Heat-bath dynamics of an Ising chain with second-neighbour coupling

Each site of an infinite chain has a spin + or −. A configuration's weight has a factor 4 for each pair of equal neighbours, 3/2 for each equal pair at distance 2 and 2 for each + spin. At rate 1 each site is redrawn given all the others. Bound the generator's gap Δ in equilibrium.

All bounds are rounded outwards (lower ones down, upper ones up), and net rates are rounded down. The percentage width comes from the printed bounds, as does the percentage after “at least”, which is rounded down.

Minus the generator is H = Σhᵢ, with projectors hᵢ = 1 − (conditional average over site i). In each context, with a dot for that site, the odds of +:− are
72:1 in ++·++
32:1 in ++·+− −+·++
9:2 in ++·−+ +−·++
2:1 in ++·−− +−·+− −+·−+ −−·++
9:32 in +−·−+
1:8 in +−·−− −−·−+
128:9 in −+·+−
8:9 in −+·−− −−·+−
1:18 in −−·−−

Path coupling gives Δ ≥ κ if a one-site difference between two copies always heals faster, by κ, than it spreads. It spreads to a neighbour at the difference of that neighbour's two flip rates. The worst contexts, one for each net rate:
context | healing rate | spreading rates at offsets −2,−1,1,2 | net
++−−·++−− | 1 | 5/33, 270/451, 1080/2329, 10/51 | −0.410
++−−·−−++ | 1 | 5/33, 5/9, 5/9, 5/33 | −41/99
−+−−·++−− | 1 | 10/51, 270/451, 1080/2329, 10/51 | −0.455
++−−·−−+− | 1 | 5/33, 5/9, 5/9, 10/51 | −0.459
−+−−·−−+− | 1 | 10/51, 5/9, 5/9, 10/51 | −77/153
So it fails.

H² is H plus anticommutators, and only nearby ones can be negative. They obey {hᵢ,hⱼ} ≥ −c(hᵢ + hⱼ), with c the largest canonical correlation below 1 between the two sites, given the rest. The leading cases at each distance, one for each nonzero value:
context | joint weights | c²
++··−+ | [[288,64], [9,32]] | 8640²/(352·41·297·96) = 0.181
++··−− | [[32,16], [1,8]] | 240²/(48·9·33·24) = 50/297
+−··+− | [[1152,81], [256,288]] | 311040²/(1233·544·1408·369) = 0.278
+−··−+ | [[2,1], [1,8]] | 15²/(3·9·3·9) = 25/81
+−··−− | [[8,9], [4,72]] | 540²/(17·76·12·81) = 75/323
−+··−− | [[128,64], [9,72]] | 8640²/(192·81·137·136) = 0.258
−−··−− | [[8,9], [9,162]] | 1215²/(17·171·17·171) = 0.175
++·−·++ | [[9,2], [2,1]] | 5²/(11·3·11·3) = 25/1089
++·−·+− | [[36,18], [8,9]] | 180²/(54·17·44·27) = 50/1683
++·−·−+ | [[9,32], [2,16]] | 80²/(41·18·11·48) = 200/12177
+−·−·+− | [[18,9], [64,72]] | 720²/(27·136·82·81) = 400/18819
+−·−·−+ | [[9,32], [32,256]] | 1280²/(41·288·41·288) = 1600/136161
−+·−·+− | [[16,8], [8,9]] | 80²/(24·17·24·17) = 100/2601
−+·−·−− | [[2,16], [1,18]] | 20²/(18·19·3·34) = 100/8721
So c ≤ 5/9 and 10/51 at distances 1 and 2: H² ≥ (1 − 2Σc)H has coefficient −0.503 and fails.

The transfer matrix on ++, +−, −+, −− is [[24,2,0,0], [0,0,6,8], [16,3,0,0], [0,0,4,12]]/2. From 2x⁴ − 36x³ + 135x² + 90x − 200 = 0 its top eigenvalue is 12.24, with left vector (1, 0.08537, 0.02987, 0.05473) and right (1, 0.2390, 0.6829, 0.2189). Unrounded, these give P(+++) = 0.93132, P(++−) = 0.01855, P(+−+) = 0.01357, P(+−−) = 0.00580, P(−++) = 0.01855, P(−+−) = 0.00083, P(−−+) = 0.00580, P(−−−) = 0.00558.

Upper bounds. A test function Σₓe^(ikx)uₓ gives Δ ≤ f/S, its Dirichlet form over its variance, per site. Below, [w] is 1 where the string w occurs and 0 elsewhere. For u = spin at k = 0, f sums probability × rate × |change|² over one direction of each move that contributes: ++(−→+)++ 0.012435 × 72/73 × 4; ++(−→+)+− 0.00055712 × 32/33 × 4; ++(−→+)−+ 0.0028307 × 9/11 × 4; ++(−→+)−− 0.0027223 × 2/3 × 4; −+(−→+)++ 0.00055712 × 32/33 × 4; −+(−→+)+− 0.000024961 × 128/137 × 4; −+(−→+)−+ 0.00012683 × 2/3 × 4; −+(−→+)−− 0.00012197 × 8/17 × 4; +−(−→+)++ 0.0028307 × 9/11 × 4; +−(−→+)+− 0.00012683 × 2/3 × 4; +−(−→+)−+ 0.0014499 × 9/41 × 4; +−(−→+)−− 0.0013944 × 1/9 × 4; −−(−→+)++ 0.0027223 × 2/3 × 4; −−(−→+)+− 0.00012197 × 8/17 × 4; −−(−→+)−+ 0.0013944 × 1/9 × 4; −−(−→+)−− 0.0013410 × 1/19 × 4. S is the Fourier sum of the covariances at all distances, and both come from unrounded values. The best few distinct bounds from each length of string, with k the best multiple of π/2 or π/3 for each u:
u | mean | covariance at distance 0, 1, … | k | S | f | Δ ≤
spin | 0.938 | 0.119, 0.0417, 0.0219 | 0 | 0.2883 | 0.09045 | 0.314
[++] | 0.950 | 0.0476, 0.0291, 0.0109 | 0 | 0.1491 | 0.06202 | 0.416
[−−] | 0.0114 | 0.0113, 0.00545, 0.00261 | 0 | 0.03243 | 0.01134 | 0.350
[+++] | 0.931 | 0.0640, 0.0458, 0.0280 | 0 | 0.2531 | 0.1230 | 0.486
[−−−] | 0.00558 | 0.00555, 0.00270, 0.00131 | 0 | 0.01605 | 0.005937 | 0.370
[−−−−] | 0.00274 | 0.00273, 0.00133, 0.000650, 0.000315 | 0 | 0.007918 | 0.003264 | 0.413
Optimizing u on 3, 4, 5, 7, 9 sites (4, 8, 16, 64, 256 parameters, 0.7 s) gives Δ ≤ 0.257, 0.245, 0.239, 0.232, 0.230 at k = 0.

Lower bounds. Let εₘ be the least nonzero level of m consecutive terms with the worst fixed boundary. Terms more than 2 apart commute, so their products are ≥ 0, and ‖h‖ ≤ 1. Squaring the block and adding its translates, as Knabe did, then gives Δ ≥ (mεₘ − 2²)/(m − 2), which no length below makes positive. A semidefinite program also finds a γ for which H² − γH splits into positive m-term pieces and positive distant products, so Δ ≥ γ.
m | largest matrix | εₘ ≥ | that boundary | unknowns in the program | γ | seconds
3 | 8 | 0.2211 | +−…−+ | 96 | fails (≈ −0.0074) | 0.04
4 | 16 | 0.1468 | +−…−+ | 448 | 0.0465 | 0.2
5 | 32 | 0.1194 | +−…−+ | 1920 | 0.0849 | 2
6 | 64 | 0.1056 | −−…−− | 7936 | 0.116 | 87
7 | 128 | 0.0986 | −−…−− | – | not run | 0.09
8 | 256 | 0.0986 | −−…−− | – | not run | 0.6

So 0.116 ≤ Δ ≤ 0.230, a width of 50% of the upper bound. The level ε₈ ≤ 0.0987, with 3, 9, 17, 21, 21, 17, 9, 3% of its energy on successive terms, lies at least 14% below Δ: the ends put it inside the bulk gap.